Three spinless fermions in a triple well, in one dimension

Three spinless fermions (ħ = m = 1) move in the continuum on the whole line, in the potential v(x) = −7 exp(−(x + 2.5)²) − 7 exp(−x²) − 6 exp(−(x − 2.5)²). They have the softened dipolar repulsion w(r) = 0.5/(r² + 1)^(3/2). E is the lowest level, and E′ the second level.

Bounds, including those on v and orbital energies, are rounded outwards (lower ones down, upper ones up). Tabulated gaps come from the printed numbers.

Cutting the line at ±7 with Neumann conditions can only lower E, and v ≥ −0.001 outside. With one, two or three particles out there, their repulsion dropped and the rest bounded as below, the energy is at least −10.785 − 0.001 = −10.786, −5.469 − 2 × 0.001 = −5.471 or −3 × 0.001 = −0.003. So a lower bound for |x| < 7 holds on the whole line, up to −10.786.

Inside the cuts, orbitals 1 to 5 have energies of at least −5.4684, −5.3517, −4.5307, −3.0590, −2.4451. Dropping w gives E ≥ −5.4684 − 5.3517 − 4.5307 = −15.3508.

A preliminary trial state gives E ≤ −15.27. Bazley's inequality w ≥ P[P(w + c)⁻¹P]⁻¹P − c holds for any projection P and shift c > 0. If P keeps the orbital products with energy under the cutoff −15.27 + 3c, all others stay at or above −15.27, and a finite matrix gives the bound. Projected singly, the pairs in the orbitals (1,2,3), even or odd under exchange, would trade means for harmonic means:
pair | number | ⟨w⟩ | 1/⟨1/(w + 0.3)⟩ − 0.3
(1,2) odd | 1 | 0.165 − 0.129 ≈ 0.036 | 0.033
(1,3) odd | 1 | 0.031 − 0.003 ≈ 0.028 | 0.025
(2,3) odd | 1 | 0.015 − 0.001 ≈ 0.014 | 0.013
First order is about −15.3508 + 0.036 + 0.028 + 0.014 ≈ −15.273. The cutoff −14.37 keeps one state and gives −15.279. The best trial state's main configurations in the first eight orbitals have these uncertified weights.
orbitals | energy | in that matrix's lowest state | in the best trial state
(1,2,3) | −5.4684 − 5.3517 − 4.5307 = −15.3508 | 1.0000 | 0.9997
all others | – | under 0.0005 | 0.0003

Rayleigh–Ritz with walls at ±7 gives upper bounds, and gaps are relative to w's effect, 0.0777.
c | cutoff | Neumann states | lower | upper | gap | time
0.3 | −14.37 | 1 | −15.2781 | −15.2724 | 7.3% | 20 ms
0.7 | −13.17 | 3 | −15.2753 | −15.2727 | 3.3% | 30 ms
1 | −12.27 | 8 | −15.27364 | −15.27300 | 0.82% | 30 ms
2 | −9.27 | 36 | −15.27322 | −15.27311 | 0.14% | 30 ms
3 | −6.27 | 107 | −15.273156 | −15.273132 | 0.031% | 40 ms
7 | 5.73 | 1037 | −15.2731418 | −15.2731382 | 0.0046% | 0.46 s
So −15.2731418 ≤ E ≤ −15.2731382. Even without w, the enclosures of the orbital energies would leave a gap of 3.0×10⁻⁶. Removing particles in turn leaves two particles in [−10.78443, −10.78441], costing 4.4887082 to 4.4887318, then one particle in [−5.46839, −5.46838], costing 5.31602 to 5.31605.

The same method encloses the other states.
state | bound without w (inside the cuts) | main orbitals and weight | lower | upper | minus E
second level | −13.8791 | (1,2,4), 99% | −13.609513 | −13.609485 | [1.6636252, 1.6636568]
third level | −13.2652 | (1,2,5), 98% | −13.034987 | −13.034961 | [2.2381512, 2.2381808]

Other repulsions give:
w | E | E′ − E
0.05/(r² + 1)^(3/2) | [−15.34289, −15.34288] | [1.49132, 1.49135]
0.125/(r² + 1)^(3/2) | [−15.33119, −15.33117] | [1.52063, 1.52067]
0.25/(r² + 1)^(3/2) | [−15.31175, −15.31174] | [1.56898, 1.56903]
0.75/(r² + 1)^(3/2) | [−15.23487, −15.23486] | [1.75497, 1.75519]